Particular solutions in a notched hexagon

The vertices are A(0, 0), B(1, 0), C(4, 1), D(5, 4), E(2, 3) and F(0, 4), anticlockwise. Enclose the lowest eigenvalues of the continuum −∇² with hard walls.

Bounds are rounded outwards (lower ones down, upper ones up), and the relative error ε is rounded up.

In polar coordinates about a corner, with θ = 0 on the next side and continuous across the polygon, write [ν] = J_ν(1.34r) sin νθ. If ν is a multiple of 180°/angle, this vanishes on both adjacent sides. The sum u of the terms below solves −∇²u = 1.34²u exactly, and is fitted to be small on the walls. Every fit starts from an accurate finite-element estimate of the level.

corner | angle | terms | r, θ at (1.5, 1.5) | value there
A | 90° | 2.34[2] + 0.95[4] | 2.121, 45.0° | 1.1241
B | 161.57° | 0.29[1.114] − 0.44[2.228] − 0.86[3.342] + 0.5[4.456] | 1.581, 53.1° | 0.0049
C | 126.87° | 1.24[1.419] − 0.37[2.838] − 0.14[4.256] | 2.550, 97.1° | 0.4277
D | 53.13° | −1.56[3.388] | 4.301, 17.1° | −0.3875
E | 225° | 1.7[4/5] − 0.52[8/5] − 0.21[12/5] − 0.73[16/5] + 1[4] | 1.581, 98.1° | 0.9509
F | 63.43° | −2.55[2.838] | 2.915, 31.0° | −1.1212

side | u at its midpoint, corner by corner | proved bound on its size along the side
AB | −0.006 + 0.399 − 0.164 − 0.206 = 0.023 | 0.024
BC | 0.5506 − 0.3875 + 0.1724 − 0.3217 = 0.0138 | 0.015
CD | −0.4560 − 0.0184 + 0.5204 − 0.0523 = −0.0063 | 0.017
DE | −0.7319 − 0.1604 + 0.1299 + 0.7722 = 0.0098 | 0.012
EF | −0.217 + 0.106 − 0.241 + 0.349 = −0.003 | 0.022
FA | 0.380 − 0.237 + 0.031 − 0.148 = 0.026 | 0.028

On the disc of radius 1.25 about (1.5, 1.5), the angular mean of u is 0.999 J₀(1.34r), whose square integrates to 0.999²π×1.25²(J₀² + J₁²), with J₀ = 0.412 and J₁ = 0.576 at the rim. So ‖u‖ ≥ 1.56. Then ε = (wall maximum)√area/‖u‖ ≤ 0.028√13.5/1.56 ≤ 0.066, and Moler–Payne puts a level between 1.34²/(1 ± ε), in [1.68, 1.93]. It is λ₁, since finite elements prove λ₂ ≥ 3.24. Longer sums, with the wavenumber refitted, give:

terms | relative error ε | lower | upper | time
24 | 0.0057 | 1.800 | 1.822 | 0.2 s
32 | 0.00024 | 1.81031 | 1.81119 | 0.3 s
40 | 3.8×10⁻⁵ | 1.81068 | 1.81082 | 0.3 s
48 | 4.5×10⁻⁶ | 1.810741 | 1.810758 | 0.3 s

With one corner left out and all 40 terms placed at the others, ε is 0.26 without E (ν = 4/5), 0.018 without C (ν = 1.419), 0.015 without B (ν = 1.114), 9.5×10⁻⁵ without F (ν = 2.838), 5.5×10⁻⁵ without D (ν = 3.388) and 5.0×10⁻⁵ without A (ν = 2).

Higher levels are enclosed in the same way, and numbered by finite-element bounds on their neighbours.

level | the one before ≤ | the next ≥ | ε, 48 terms | enclosure
2 | 1.82 | 5.06 | 9.4×10⁻⁶ | 3.268497 to 3.268560
3 | 3.27 | 5.52 | 3.8×10⁻⁵ | 5.13497 to 5.13537
4 | 5.14 | 7.24 | 2.8×10⁻⁵ | 5.60635 to 5.60667